Delsarte–Yudin bounds for 8 particles on the sphere S⁴ with the attractive–repulsive power law r⁶ − 10r²

N = 8 classical particles lie on the unit sphere in ℝ⁵, and r is the chord between two. The energy E sums r⁶ − 10r² over all 28 pairs, and E₀ is its minimum. Particles may coincide.

Bounds are rounded outwards (lower ones down, upper ones up). Gaps and the slack on the trial come from the printed bounds, and shares of the slack are rounded so that they add up.

Write r⁶ − 10r² as f(t), with t = x·y = 1 − r²/2. The zonal polynomials of S⁴ are P₁ = t, P₂ = (5t² − 1)/4, P₃ = (7t³ − 3t)/4, P₄ = (21t⁴ − 14t² + 1)/8, P₅ = (33t⁵ − 30t³ + 5t)/8, … By the addition theorem, each structure factor S_k = 1 + (1/4) Σ_pairs P_k(t) is a sum of squares. For h = Σ c_k P_k,
E = 32 c₀ − 4 h(1) + Σ_pairs (f − h) + 4 Σ_(k≥1) c_k S_k,
so E₀ ≥ 32 c₀ − 4 h(1) if h ≤ f and c₁, c₂, … ≥ 0. Numerically f = −7.20 − 7.43 P₁ + 19.2 P₂ − 4.57 P₃. The negative P₁ term rules out h = f.

Linear programs find h, and interval arithmetic proves h ≤ f. The dual optimum (uncertified) gives a particle w partners at each contact point t, and its first negative S_k shows the least degree worth trying next.
degree | t (w) with w ≥ 0.01 | f(t) | lower bound | next S_k ≤ −0.002 (k ≤ 20) | seconds
1 | 0.087 (7) | −12.172 | −340.9 | S₂ = −0.68 | 0.04
2 | 0.225 (6.7), 1 (0.26) | −11.776, 0 | −317.6 | – | 0.04

The best of 300 descents puts the particles on 6 sites, to within r = 0.02: 2 sites holding 2 and 4 sites holding 1. Pairs of sites lie at t = −0.155 (×2), 0.087 (×9), 0.423 (×4). Its S_k start 2.3, 0.16, 1.0, 2.0, 1.8, 1.3. Its verified energy gives −317.6 ≤ E₀ ≤ −305.0. Random positions average −201.6, so the correlation energy (the amount that the upper bound saves) is 103.4. Relative to the correlation energy, the gap is 35% at degree 1 and 12% at 2.

A short certificate is exactly
h = −9.924 + 9.92 P₂,
with h ≤ f proved on 11 subintervals. It has h(1) = −0.004 against f(1) = 0, so E₀ ≥ −317.6. Its slack on the trial is 12.6. From unrounded values, S₂ supplies 50.9% of that. The table shares out the rest, assigning the trial's pairs to the nearest local minimum of f − h.
t | P₂ | f | h | pairs | share of slack
0.225 | −0.187 | −11.776 | −11.776 | 26 | 49.0%
1 | 1 | 0 | −0.004 | 2 | 0.1%

The same h gives E₀ ≥ −4.962N² + 0.002N for every N.
N | lower | trial's sites × occupancy | upper
6 | −178.62 | 6×1 | −171.86
7 | −243.2 | 1×2 + 5×1 | −232.2
8 | −317.6 | 2×2 + 4×1 | −305.0
9 | −402.0 | 4×2 + 1×1 | −389.4
10 | −496.18 | 5×2 | −486.86

Must particles come close? If all pairs have r ≥ r₀, h ≤ f is only needed there, and degree 20 gives E ≥ −317.2 for r₀ = 0.4, E ≥ −317.1 for r₀ = 0.5 and E ≥ −317.0 for r₀ = 0.6. The upper bound isn't exceeded, so this decides nothing.